Ground-state bootstrap of a triangle of quartic oscillators with a tail

On the whole of ℝ⁴, with ħ = 1, H = ½(p_x² + p_y² + p_z² + p_w²) + V and
  V = 0.5(x² + y² + z² + w²) + 0.1(x⁴ + y⁴ + z⁴ + w⁴) + 0.25[(x − y)² + (y − z)²] + 0.5[(x − z)² + (z − w)²].
Bound the ground energy E₀ on both sides.

Bounds, including derived ones, are rounded outwards (lower ones down, upper ones up). Widths, growth factors and percentages come from the printed numbers, and keep two significant digits.

Expanded, V = 0.1x⁴ + 0.1y⁴ + 0.1z⁴ + 0.1w⁴ + 1.25x² − 0.5xy − xz + y² − 0.5yz + 1.75z² − zw + w². The ground state is invariant under (x, y, z, w) → (−x, −y, −z, −w). The partial derivatives of V are
  V_x = 0.4x³ + 2.5x − 0.5y − z
  V_y = 0.4y³ − 0.5x + 2y − 0.5z
  V_z = 0.4z³ − x − 0.5y + 3.5z − w
  V_w = 0.4w³ − z + 2w
Stationarity, ⟨[H, O]⟩ = 0, gives
  O = xp_x: ⟨p_x²⟩ = 0.4⟨x⁴⟩ + 2.5⟨x²⟩ − 0.5⟨xy⟩ − ⟨xz⟩
  O = yp_y: ⟨p_y²⟩ = 0.4⟨y⁴⟩ − 0.5⟨xy⟩ + 2⟨y²⟩ − 0.5⟨yz⟩
  O = zp_z: ⟨p_z²⟩ = 0.4⟨z⁴⟩ − ⟨xz⟩ − 0.5⟨yz⟩ + 3.5⟨z²⟩ − ⟨zw⟩
  O = wp_w: ⟨p_w²⟩ = 0.4⟨w⁴⟩ − ⟨zw⟩ + 2⟨w²⟩
  O = xp_y − yp_x: −0.4⟨x³y⟩ + 0.4⟨xy³⟩ − 0.5⟨x²⟩ − 0.5⟨xy⟩ − 0.5⟨xz⟩ + 0.5⟨y²⟩ + ⟨yz⟩ = 0
  O = xp_z − zp_x: −0.4⟨x³z⟩ + 0.4⟨xz³⟩ − ⟨x²⟩ − 0.5⟨xy⟩ + ⟨xz⟩ − ⟨xw⟩ + 0.5⟨yz⟩ + ⟨z²⟩ = 0
So E₀ = ⟨ε⟩, with ε = 0.3x⁴ + 0.3y⁴ + 0.3z⁴ + 0.3w⁴ + 2.5x² − xy − 2xz + 2y² − yz + 3.5z² − 2zw + 2w².

Every state has ⟨O†O⟩ ≥ 0, and the ground state also has ⟨O†[H, O]⟩ ≥ 0, as O cannot lower its energy. For O = ∂_x + W, with a polynomial W, these are ⟨P⟩ ≥ 0 and ⟨N⟩ ≥ 0, where
  P = xV_x + W² − W_x, N = ½V_xx − 2WV_x + 0.5|∇W|², and likewise in the other variables.

From above:
  O = ∂_x + 1.72x + 0.04y − 0.041z + 0.08w: N₁ = −1.376x⁴ − 0.032x³y + 0.0328x³z − 0.064x³w − 8x² + 1.52xy + 3.645xz − 0.4xw + 0.04y² + 0.039yz + 0.08yw − 0.082z² + 0.16zw + 2.7340405
  O = ∂_y + 0.04x + 1.58y + 0.004z + 0.065w: N₂ = −0.032xy³ − 1.264y⁴ − 0.0032y³z − 0.052y³w + 0.04x² + 1.42xy + 0.044xz + 0.065xw − 5.72y² + 1.564yz − 0.26yw + 0.004z² + 0.065zw + 2.2511205
  O = ∂_z − 0.041x + 0.004y + 1.98z − 0.053w: N₃ = 0.0328xz³ − 0.0032yz³ − 1.584z⁴ + 0.0424z³w − 0.082x² − 0.033xy + 4.247xz − 0.188xw + 0.004y² + 1.952yz − 0.045yw − 13.26z² + 4.331zw − 0.106w² + 3.712453
  O = ∂_w + 0.08x + 0.065y − 0.053z + 1.58w: N₄ = −0.064xw³ − 0.052yw³ + 0.0424zw³ − 1.264w⁴ + 0.16xz − 0.32xw + 0.13yz − 0.26yw − 0.106z² + 3.372zw − 5.72w² + 2.254917
  −ε − 0.31N₁ − 0.35N₂ − 0.27N₃ − 0.35N₄ = 0.12656x⁴ + 0.00992x³y − 0.010168x³z + 0.01984x³w + 0.0112xy³ − 0.008856xz³ + 0.0224xw³ + 0.1424y⁴ + 0.00112y³z + 0.0182y³w + 0.000864yz³ + 0.0182yw³ + 0.12768z⁴ − 0.011448z³w − 0.01484zw³ + 0.1424w⁴ − 0.01186x² + 0.04071xy − 0.34804xz + 0.26401xw − 0.01148y² − 0.13203yz + 0.16935yw + 0.14132z² − 0.42192zw + 0.03062w² − 3.42702799
This is −3.55 plus a sum of squares, whose exact Gram blocks have sizes 11 and 4.
Hence E₀ ≤ 3.55.

Give weight 1 to x, y, z and w and weight 2 to each momentum. Both conditions, for all O up to a total weight, and stationarity, for products of two such O, form a semidefinite program in the moments. Its least and greatest ⟨H⟩ bound E₀, and its duals are checked exactly. The width between the bounds is relative to the zero-point energy, E₀ − min V ≈ 3.19.

constraints | free moments | lower | upper | width | seconds
⟨V⟩ with position moments only | 45 | 0 | none | — | 0.05
weight 2, without ⟨O†[H, O]⟩ ≥ 0 | 39 | 3.104 | none | — | 0.08
weight 2 (19 operators) | 39 | 3.104 | 3.30 | 0.061 | 0.1
weight 3 (55 operators) | 143 | 3.189319 | 3.1915 | 6.8×10⁻⁴ | 3

Trial states give E₀ ≤ 3.256 (Hartree product) and E₀ ≤ 3.189387 (15 oscillator states a variable). The bootstrap's upper bound passes the first at weight 3.

With constraints left out at weight 3, each bound's distance from the opposite end of the best interval, [3.189319, 3.189387], grows by the factor in brackets:

restriction | lower | upper
no O above weight 2 mixes variables | 3.18906 (×4.8) | 3.1922 (×1.3)
⟨O†O⟩ only without momenta | 2.25 (×14000) | 3.266 (×35)
⟨O†[H, O]⟩ ≥ 0 only to weight 2, stationarity kept | 3.104 (×1300) | 3.30 (×51)
no O of weight 3 acts on x | 3.168 (×310) | 3.214 (×11)
no O of weight 3 acts on z | 3.173 (×240) | 3.208 (×8.6)

The same constraints bound other means. The further columns are uncertified.

mean of | certified at weight 3 | a loose optimum at weight 2, without ⟨O†[H, O]⟩ ≥ 0 | Hartree product state
x² | [0.31469, 0.31547] | 0.33 | 0.30
y² | [0.3349, 0.3361] | 0.36 | 0.32
z² | [0.28191, 0.28245] | 0.30 | 0.26
w² | [0.3395, 0.3407] | 0.36 | 0.32
xy | [0.04095, 0.04155] | 0.050 | 0 within 10⁻⁴
zw | [0.05586, 0.05642] | 0.066 | 0 within 10⁻⁴
yw | [0.01130, 0.01197] | 0.016 | 0 within 10⁻⁴
x⁴ | [0.2913, 0.2973] | 0.11 | 0.26
p_x² | [0.83024, 0.83119] | 0.79 | 0.84

The covariance of x and y is in [0.04095, 0.04155], so they are correlated. O = x + 0.97y + 0.99z + 0.96w − 0.02x³ has zero mean, ⟨O[H, O]⟩ ≤ 1.903 and ⟨O²⟩ ≥ 1.6189, so E₁ − E₀ ≤ 1.176 (diagonalization gives 1.170). A Gaussian with variances 0.3, 0.32, 0.26 and 0.32 gives E₀ ≤ 3.2575, above the best upper bound by 2.1% of the zero-point energy.